Slicing a valley into transverse oscillators

(a) A particle in two dimensions has H = −∇² + V with V = 2x⁴ + (x²/2 + 1)²(y − x/4)² (ħ²/2m = 1). E₀ is its lowest energy. Bound E₀ from below by solving for y at fixed x, and from above by a trial state.
(b) As in (a), with V = 2x⁴ + (3x² + 1)²(y − x/4)².
(c) As in (a), with V = 2x⁴ + (4x² + 1)²(y − x/4)².

Bounds are rounded outwards (lower ones down, upper ones up). Gaps and percentages come from the rounded numbers as printed.

(a) At fixed x the y oscillator has energy at least x²/2 + 1. So E₀ is at least the lowest level of a particle on the line, for which now V = 2x⁴ + x²/2 + 1. Its ground state is even, so work on x > 0. For real W(x), integrating ‖ψ′ + Wψ‖² by parts gives H = A†A + U, with A = d/dx + W and U = V + W′ − W² (W(0) = 0 leaves no boundary term). As A†A ≥ 0, E₀ ≥ inf U, and a number lies under U if the difference can be written with no negative term.

With W = ax, U = 2x⁴ + (1/2 − a²)x² + a + 1, and inf U is largest near a = 1.39. For W = 3x/2,
  W′ = 3/2 and W² = 9x²/4
  U = 2x⁴ − 7x²/4 + 5/2
  U − 271/128 = 2x⁴ − 7x²/4 + 49/128 = 2(x² − 7/16)² ≥ 0
so E₀ ≥ 271/128 > 2.117.

With W = bx² + ax, U = (2 − b²)x⁴ − 2abx³ + (1/2 − a²)x² + 2bx + a + 1, and inf U is largest near a = 1.34 and b = 0.454. For W = x²/3 + 4x/3,
  W′ = 2x/3 + 4/3 and W² = x⁴/9 + 8x³/9 + 16x²/9
  U = 17x⁴/9 − 8x³/9 − 23x²/18 + 2x/3 + 7/3
  U − 187/81 = 17x⁴/9 − 8x³/9 − 23x²/18 + 2x/3 + 2/81 = (x − 2/3)²(17x²/9 + 44x/27 + 1/18) + 4x/243 ≥ 0
so E₀ ≥ 187/81 > 2.308.

Upper bound, in the plane. Under ψ², let x and y − κx/4 be independent Gaussians with variances α and β, and means 0. The Gaussian has ⟨H⟩ = 1/(4α) + 1/(4β) + κ²/(64β) + 6α² + β(3α²/4 + α + 1) + (1 − κ)²(15α³/64 + 3α²/16 + α/16), and α = 1/4, β = 2/5 and κ = 2/5 give E₀ ≤ 1 + 5/8 + 1/160 + 3/8 + 83/160 + 1143/102400 < 2.537.

So 2.308 ≤ E₀ ≤ 2.537, a gap of 9.2% of the zero-point energy. Numerically (uncertified) E₀ ≈ 2.5005. On the same scale the lower bounds 2.117 and 2.308 miss it by 15% and 7.7%, and the upper by 1.5%. The problem on the line has its level near 2.4755, so slicing causes 13% of the best lower bound's miss.

(b) At fixed x the y oscillator has energy at least 3x² + 1. So E₀ is at least the lowest level of a particle on the line, for which now V = 2x⁴ + 3x² + 1.

With W = ax, U = 2x⁴ + (3 − a²)x² + a + 1, and inf U is largest near a = 2.00. For W = 2x,
  W′ = 2 and W² = 4x²
  U = 2x⁴ − x² + 3
  U − 23/8 = 2x⁴ − x² + 1/8 = 2(x² − 1/4)² ≥ 0
so E₀ ≥ 23/8 > 2.87.

With W = bx² + ax, U = (2 − b²)x⁴ − 2abx³ + (3 − a²)x² + 2bx + a + 1, and inf U is largest near a = 1.99 and b = 0.307. For W = x²/3 + 2x,
  W′ = 2x/3 + 2 and W² = x⁴/9 + 4x³/3 + 4x²
  U = 17x⁴/9 − 4x³/3 − x² + 2x/3 + 3
  U − 189/64 = 17x⁴/9 − 4x³/3 − x² + 2x/3 + 3/64 = x(x − 3/4)²(17x/9 + 3/2) + (3/16)(x − 1/2)² + x/96 ≥ 0
so E₀ ≥ 189/64 > 2.95.

Upper bound, in the plane. The Gaussian has ⟨H⟩ = 1/(4α) + 1/(4β) + κ²/(64β) + 6α² + β(27α² + 6α + 1) + (1 − κ)²(135α³/16 + 9α²/8 + α/16), and α = 1/6, β = 1/3 and κ = 2/3 give E₀ ≤ 3/2 + 3/4 + 1/48 + 1/6 + 11/12 + 31/3456 = 11623/3456 < 3.37.

So 2.95 ≤ E₀ ≤ 3.37, a gap of 13% of the zero-point energy. Numerically (uncertified) E₀ ≈ 3.207. On the same scale the lower bounds 2.87 and 2.95 miss it by 11% and 8.0%, and the upper by 5.1%. The problem on the line has its level near 3.077, so slicing causes 51% of the best lower bound's miss.

(c) At fixed x the y oscillator has energy at least 4x² + 1. So E₀ is at least the lowest level of a particle on the line, for which now V = 2x⁴ + 4x² + 1.

With W = ax, U = 2x⁴ + (4 − a²)x² + a + 1, and inf U is largest near a = 2.21. For W = 7x/3,
  W′ = 7/3 and W² = 49x²/9
  U = 2x⁴ − 13x²/9 + 10/3
  U − 1991/648 = 2x⁴ − 13x²/9 + 169/648 = 2(x² − 13/36)² ≥ 0
so E₀ ≥ 1991/648 > 3.07.

With W = bx² + ax, U = (2 − b²)x⁴ − 2abx³ + (4 − a²)x² + 2bx + a + 1, and inf U is largest near a = 2.21 and b = 0.272. For W = 3x²/10 + 11x/5,
  W′ = 3x/5 + 11/5 and W² = 9x⁴/100 + 33x³/25 + 121x²/25
  U = 191x⁴/100 − 33x³/25 − 21x²/25 + 3x/5 + 16/5
  U − 16/5 = 191x⁴/100 − 33x³/25 − 21x²/25 + 3x/5 = x(x − 2/3)²(191x/100 + 232/195) + (12/325)x(x − 25/18)² ≥ 0
so E₀ ≥ 16/5 = 3.2.

Upper bound, in the plane. The Gaussian has ⟨H⟩ = 1/(4α) + 1/(4β) + κ²/(64β) + 6α² + β(48α² + 8α + 1) + (1 − κ)²(15α³ + 3α²/2 + α/16), and α = 1/6, β = 1/4 and κ = 2/3 give E₀ ≤ 3/2 + 1 + 1/36 + 1/6 + 11/12 + 35/2592 = 9395/2592 < 3.63.

So 3.20 ≤ E₀ ≤ 3.63, a gap of 12% of the zero-point energy. Numerically (uncertified) E₀ ≈ 3.452. On the same scale the lower bounds 3.07 and 3.20 miss it by 11% and 7.3%, and the upper by 5.2%. The problem on the line has its level near 3.284, so slicing causes 67% of the best lower bound's miss.